Checking a proposed bound for the transverse-field Ising model on two triangles that share a side

Each site has a spin ½ with Pauli matrices X, Y, Z, and a string is a product of these. A bound on the lowest eigenvalue E₀ is claimed by adding the numbered lines. Is the proof sound, and is the claim true?
  (a) H = −Z₁Z₂ − Z₁Z₃ + Z₂Z₃ − Z₂Z₄ − Z₃Z₄ − 5X₁ − 3X₂ − 3X₃ − 5X₄
    (1) Z₂Z₃ − Z₂Z₄ − Z₃Z₄ ≥ −1, as the strings commute, and their product keeps the three terms from all being negative
    (2) −5X₁ − Z₁Z₂ ≥ −√26, as these anticommute
    (3) −3X₂ ≥ −3
    (4) −3X₃ − Z₁Z₃ ≥ −√10, as these anticommute
    Claim: E₀ ≥ −4 − √10 − √26
  (b) H = −2Z₁Z₂ − 2Z₁Z₃ − 2Z₂Z₃ − 2Z₂Z₄ − 2Z₃Z₄ − 5X₁ − 5X₂ − 5X₃ − 5X₄
    (1) −2Z₁Z₂ − 2Z₁Z₃ − 2Z₂Z₃ ≥ −2, as one term is frustrated
    (2) −5X₁ ≥ −5
    (3) −5X₂ ≥ −5
    (4) −5X₃ − 2Z₃Z₄ ≥ −√29, as these anticommute
    (5) −5X₄ − 2Z₂Z₄ ≥ −√29, as these anticommute
    Claim: E₀ ≥ −12 − 2√29

Proved bounds are rounded outwards (lower ones down, upper ones up). Percentages come from the rounded numbers as printed.

(a) Line by line:
(1) (Z₂Z₃)(−Z₂Z₄) = −Z₃Z₄, so when the first two terms are negative the third is positive. The cheapest term to give up leaves −1.
(2) (−5X₁ − Z₁Z₂)² = 26, so the minimum is −√26.
(3) (−3X₂)² = 9, so the minimum is −3.
(4) (−3X₃ − Z₁Z₃)² = 10, so the minimum is −√10.
The left sides add up to H − (−5X₄), not to H. With the missing term bounded by its size, the argument proves only E₀ ≥ −1 − √26 − 3 − √10 − 5 = −9 − √10 − √26 ≥ −17.2613, against the claimed −4 − √10 − √26 ≈ −12.2613.

For an upper bound, take these blocks side by side (unnormalized, with Z = 1 on ↑):
  4|↑↑↑⟩ + 4|↑↑↓⟩ + 4|↑↓↑⟩ + 3|↑↓↓⟩ + 3|↓↑↑⟩ + 4|↓↑↓⟩ + 4|↓↓↑⟩ + 4|↓↓↓⟩ on sites 1, 2 and 3, with ⟨X₁⟩ = ⟨X₂⟩ = ⟨X₃⟩ = 56/57, ⟨Z₂⟩ = ⟨Z₃⟩ = 0, ⟨Z₁Z₂⟩ = ⟨Z₁Z₃⟩ = 7/57, ⟨Z₂Z₃⟩ = −7/57
  |↑⟩ + |↓⟩ on site 4, with ⟨X₄⟩ = 1, ⟨Z₄⟩ = 0
A term's mean is the product of its parts' means in the blocks. This gives ⟨H⟩ = −7/57 − 7/57 − 7/57 − 5·(56/57) − 3·(56/57) − 3·(56/57) − 5 = −922/57 ≤ −16.1754. That is below the claimed bound, so the claim is false.

Hence −17.2613 ≤ E₀ ≤ −16.1754, a gap of 6.7% of the trial energy's depth below the spectrum's mean (at 0). Numerically (uncertified) E₀ ≈ −16.2841, so the lower bound has 90% of the slack.

(b) Line by line:
(1) (−Z₁Z₂)(−Z₁Z₃) = Z₂Z₃, so when the first two terms are negative the third is negative too. The least value is −6, not −2.
(2) (−5X₁)² = 25, so the minimum is −5.
(3) (−5X₂)² = 25, so the minimum is −5.
(4) (−5X₃ − 2Z₃Z₄)² = 29, so the minimum is −√29.
(5) (−5X₄ − 2Z₂Z₄)² = 29, so the minimum is −√29.
The left sides add up to H. With line (1) corrected, the argument proves only E₀ ≥ −6 − 5 − 5 − √29 − √29 = −16 − 2√29 ≥ −26.7704, against the claimed −12 − 2√29 ≈ −22.7703.

For an upper bound, start from the state with X₁ = X₂ = X₃ = X₄ = 1. With c = cos θ and s = sin θ, U = exp(iθG/2) has U†PU = cP + i·sPG if P anticommutes with G. Apply U in turn for
  G = Z₃Y₄, c₁ = 40/41, s₁ = 9/41
  G = Y₂Z₃, c₂ = 40/41, s₂ = 9/41
  G = Y₁Z₃, c₃ = 40/41, s₃ = 9/41
  G = Y₂Z₄, c₄ = 40/41, s₄ = 9/41
Only products of the fixed strings have nonzero means in the starting state, so ⟨Z₁Z₂⟩ = s₂s₃c₄ + s₁c₂s₃s₄ = 162000/2825761, ⟨Z₁Z₃⟩ = s₃ = 9/41, ⟨Z₂Z₃⟩ = s₂c₄ + s₁c₂s₄ = 18000/68921, ⟨Z₂Z₄⟩ = s₁s₂c₄ + c₂s₄ = 18000/68921, ⟨Z₃Z₄⟩ = s₁ = 9/41, ⟨X₁⟩ = c₃ = 40/41, ⟨X₂⟩ = c₂c₄ − s₁s₂s₄ = 64871/68921, ⟨X₃⟩ = c₁c₂c₃ = 64000/68921, ⟨X₄⟩ = c₁c₄ = 1600/1681. This gives ⟨H⟩ = −2·(162000/2825761) − 2·(9/41) − 2·(18000/68921) − 2·(18000/68921) − 2·(9/41) − 5·(40/41) − 5·(64871/68921) − 5·(64000/68921) − 5·(1600/1681) ≤ −21.0236. That does not contradict the claim.

On any set of mutually anticommuting strings P, Σ⟨P⟩² ≤ 1, because the operator Σ⟨P⟩P has the mean Σ⟨P⟩² and squares to that same number. These inequalities can be added with weights. The weighted sets
  4 × {Z₁Z₂, X₁}
  1 × {Z₁Z₃, X₁}
  3 × {Z₁Z₃, X₃}
  4 × {Z₂Z₃, X₂}
  1 × {Z₂Z₄, X₂}
  3 × {Z₂Z₄, X₄}
  2 × {Z₃Z₄, X₃}
  2 × {Z₃Z₄, X₄}
add up to 4⟨Z₁Z₂⟩² + 4⟨Z₁Z₃⟩² + 4⟨Z₂Z₃⟩² + 4⟨Z₂Z₄⟩² + 4⟨Z₃Z₄⟩² + 5⟨X₁⟩² + 5⟨X₂⟩² + 5⟨X₃⟩² + 5⟨X₄⟩² ≤ 20. By Cauchy–Schwarz, with each squared coupling divided by its coefficient in that sum,
  ⟨H⟩² ≤ 20·(4/4 + 4/4 + 4/4 + 4/4 + 4/4 + 25/5 + 25/5 + 25/5 + 25/5) = 500,
so E₀ ≥ −10√5 ≥ −22.3607. The claim is true, though its proof was not sound.

Hence −22.3607 ≤ E₀ ≤ −21.0236, a gap of 6.4% of the trial energy's depth below the spectrum's mean (at 0). Numerically E₀ ≈ −21.2930, so the lower bound has 80% of the slack.